Weighted clusters for the spin-1/2 Heisenberg model in a field on the stacked triangular lattice, J = (1, 1), h = 4

Spins 1/2 sit on the infinite stacked triangular lattice (identical layers directly above each other). Its 3D cell has one site (A), and A(1,0,0) is A shifted by (1,0,0) cells. Each cell's four bonds form two symmetry classes:
class 1, J₁ = 1: A–A(1,0,0), A–A(0,1,0), A–A(1,−1,0) (in a layer, making sheets)
class 2, J₂ = 1: A–A(0,0,1) (between layers, making chains)
H = Σ J Sᵢ·Sⱼ − h Σ Sᶻᵢ counts each bond once, with h = 4 and ħ = 1. Bound the ground-state energy per site, e.

Bounds are rounded outwards (lower ones down, upper ones up), and a tiny safety margin can shift even round values. Unless stated otherwise, gaps and percentages come from the printed numbers.

Let c₁, c₂ be the means of ⟨S·S⟩ over each class and m that of ⟨Sᶻ⟩ over the sites. Then e = 3c₁ + c₂ − 4m. Let each bond take the field 0.5 |J| from each end. One bond splits by its total Sᶻ, with levels −0.75, 0.25, −0.25, 0.75. Term by term, e ≥ −4 × 0.75 = −3.0000.

Any state bounds e from above. These repeat a unit along the given cell vectors, perhaps with commuting or disjoint gates on top, so that interval arithmetic can evaluate them on the infinite lattice.
optimized unit | repeated by | e ≤
six unentangled spins | (2,−1,0) (1,1,0) (0,0,2) | −1.2403
six spins with 24 commuting gates exp(−iθSᶻSᶻ), one a bond, in local axes | (2,−1,0) (1,1,0) (0,0,2) | −1.2929
one 6-site cluster | (2,−1,0) (1,1,0) (0,0,2) | −1.2630
one 6-site cluster joined by two 3-site gates | (2,−1,0) (1,1,0) (0,0,2) | −1.2795

For Anderson's cluster bound, spread one cell's total couplings, 3 for c₁, 1 for c₂ and −4 for m, over the matching terms in a cluster, to make an operator W. Averaged over its symmetry copies, ⟨W⟩ = e in the ground state, so e ≥ λ for its lowest eigenvalue λ. The weights can be tuned, and other terms added with weights that cancel over equivalent places, since neither changes that average. These are six of 39 clusters tried with tuned weights, each the best trade-off of bound and simplicity in its size range, except IV, picked as a weaker contrast:
I, a class-2 bond with three of its 14 neighbours: A, A(0,0,1), A(−1,0,0), A(0,−1,0), A(−1,1,0)
II, a class-2 bond with five of its 14 neighbours: A, A(0,0,1), A(−1,0,0), A(0,−1,0), A(−1,1,0), A(0,1,0), A(1,−1,0)
III, A with its eight neighbours: A, A(0,0,1), A(0,0,−1), A(1,0,0), A(−1,0,0), A(0,1,0), A(0,−1,0), A(1,−1,0), A(−1,1,0)
IV, a class-1 triangle with six of its 15 neighbours: A, A(1,0,0), A(0,1,0), A(0,0,1), A(0,0,−1), A(1,0,1), A(1,0,−1), A(0,1,1), A(0,1,−1)
V, a class-1 triangle with nine of its 15 neighbours: A, A(1,0,0), A(0,1,0), A(1,1,0), A(1,−1,0), A(−1,1,0), A(0,0,1), A(0,0,−1), A(1,0,1), A(1,0,−1), A(0,1,1), A(0,1,−1)
VI, a class-2 bond with twelve of its 14 neighbours: A, A(0,0,1), A(1,0,0), A(−1,0,0), A(0,1,0), A(0,−1,0), A(1,−1,0), A(−1,1,0), A(1,0,1), A(−1,0,1), A(0,1,1), A(0,−1,1), A(1,−1,1), A(−1,1,1)

The table has certified lower bounds on e, with the number of free weights in brackets. The gap is from a row's best bound to the best trial state's energy, relative to that energy's magnitude, 1.2929.
cluster | sites | bonds by class | equal weights | tuned weights | added pair terms | added three-site terms | gap | seconds
I | 5 | 5+1 | −1.9783 | −1.6069 (5) | −1.5722 (11) | −1.5341 (21) | 19% | 0.2
II | 7 | 9+1 | −2.0741 | −1.5175 (8) | −1.5058 (24) | −1.4762 (75) | 14% | 0.8
III | 9 | 12+2 | −1.9837 | −1.4307 (3) | −1.4292 (5) | −1.4226 (9) | 10% | 3
IV | 9 | 9+6 | −1.5175 | −1.4984 (2) | −1.4971 (4) | −1.4966 (13) | 16% | 0.9
V | 12 | 15+6 | −1.6669 | −1.4066 (4) | −1.3997 (10) | −1.3784 (45) | 6.6% | 6
VI | 14 | 24+7 | −1.4837 | −1.3945 (3) | −1.3891 (9) | not run | 7.4% | 6
On V, tuned weights close 70% of the gap from −1.6669, added pair terms 1.8% and added three-site terms 5.7%.

Number the sites of VI from 1 to 14. Each row's terms share its weight evenly.
for | terms | equal weight | mean in a ground state of that W | tuned weight
c₁ | 1–3, 1–4, 1–5, 1–6, 1–7, 1–8, 2–9, 2–10, 2–11, 2–12, 2–13, 2–14 | 1.5 | −0.070 | 2.2
c₁ | 3–5, 3–7, 4–6, 4–8, 5–8, 6–7, 9–11, 9–13, 10–12, 10–14, 11–14, 12–13 | 1.5 | −0.060 | 0.8
c₂ | 1–2 | 1/7 | −0.550 | 0.49
c₂ | 3–9, 4–10, 5–11, 6–12, 7–13, 8–14 | 6/7 | −0.078 | 0.51
m | 1, 2 | −4/7 | 0.065 | −1.76
m | 3, 4, 5, 6, 7, 8, 9, 10, 11, 12, 13, 14 | −24/7 | 0.323 | −2.24
Equal weights let m be 0.065 on site 1 but 0.323 on the equivalent site 3. Tuning gives these two terms the weights −0.88 and −0.19, and both means become 0.247 in a mixture of the tuned W's lowest states. For total Sᶻ = 1, 2, 3, 4, 5, W's lowest levels are −1.3460, −1.3816, −1.3946, −1.3942, −1.3728, and no other sector goes below the least of them. With these rounded weights, interval Cholesky factorization proves W ≥ −1.3947, so e ≥ −1.3947. The table's −1.3945 comes from a separate certificate, with the weights tuned to seven decimals.

That optimum still tells apart operators that the lattice makes equivalent. Added terms equalize the sets (a), (b) and (c) in turn, each the best of up to four tried, using three of the six further free weights.
set | added terms | mean just before its turn | weight
(a) | SˣSˣ + SʸSʸ on 1–2 | −0.209 | 0.573
(a) | SˣSˣ + SʸSʸ on 3–9, 4–10, 5–11, 6–12, 7–13, 8–14 | −0.218 | −0.573
(b) | Sᶻ₁Sᶻ₃, Sᶻ₁Sᶻ₅, Sᶻ₁Sᶻ₇, Sᶻ₂Sᶻ₉, Sᶻ₂Sᶻ₁₁, Sᶻ₂Sᶻ₁₃, Sᶻ₁Sᶻ₄, Sᶻ₁Sᶻ₆, Sᶻ₁Sᶻ₈, Sᶻ₂Sᶻ₁₀, Sᶻ₂Sᶻ₁₂, Sᶻ₂Sᶻ₁₄ | 0.034 | 0.38
(b) | Sᶻ₄Sᶻ₆, Sᶻ₄Sᶻ₈, Sᶻ₃Sᶻ₅, Sᶻ₆Sᶻ₇, Sᶻ₃Sᶻ₇, Sᶻ₅Sᶻ₈, Sᶻ₁₀Sᶻ₁₂, Sᶻ₁₀Sᶻ₁₄, Sᶻ₉Sᶻ₁₁, Sᶻ₁₂Sᶻ₁₃, Sᶻ₉Sᶻ₁₃, Sᶻ₁₁Sᶻ₁₄ | 0.025 | −0.38
(c) | SˣSˣ + SʸSʸ on 1–9, 1–10, 1–11, 1–12, 1–13, 1–14, 2–3, 2–4, 2–5, 2–6, 2–7, 2–8 | 0.078 | −0.183
(c) | SˣSˣ + SʸSʸ on 3–11, 3–13, 4–12, 4–14, 5–9, 5–14, 6–10, 6–13, 7–9, 7–12, 8–10, 8–11 | 0.084 | 0.183
The six earlier weights are now 1.992, 1.008, 0.09, 0.91, −1.579, −2.421. With this rounding, W ≥ −1.3896, so e ≥ −1.3896, a gain of 0.0051. With unrounded weights, the three steps bring 63%, 26% and 11% of the gain. The table's −1.3891 comes from a separate certificate, with all nine free weights tuned to seven decimals.

The best lower bound is the table's entry for V with added three-site terms, whose certificate isn't printed. So −1.3784 ≤ e ≤ −1.2929, which is 0.0526 to 0.1381 below the unentangled state's −1.2403. Diagonalizing 16 sites with periods (2,−2,−1) (1,2,−1) (1,0,2) gives an uncertified −1.2498, which the upper bound rules out for the infinite lattice.
uncertified mean | optimum of cluster V | best trial state | difference × coefficient in e
c₁ | −0.0756 | −0.0216 | 0.1620
c₂ | −0.1736 | −0.1187 | 0.0549
m | 0.2445 | 0.2774 | −0.1316
The last column adds up to 0.0853, which differs from cluster V's gap of 0.0855 owing to rounding.

Retuning cluster V, without added terms, at other values of h gives these bounds, beside its uncertified means:
h | e ≥ | c₁ | c₂ | m
1 | −0.9668 | −0.19 | −0.33 | 0.05
2 | −1.0492 | −0.18 | −0.30 | 0.11
3 | −1.1965 | −0.14 | −0.25 | 0.17
5 | −1.6815 | 0.01 | −0.06 | 0.33
6 | −2.0417 | 0.12 | 0.08 | 0.42
8 | −3.0001 | 0.25 | 0.25 | 0.50
Used as a trial state at another h, the original ground state has energy e + (−m)(h − 4), which can't be below that row's bound. Since e ≤ −1.2929, h = 6 gives m ≤ (−2.0417 + 1.2929)/(−2) ≤ 0.375 and h = 2 gives m ≥ (−1.0492 + 1.2929)/2 ≥ 0.121.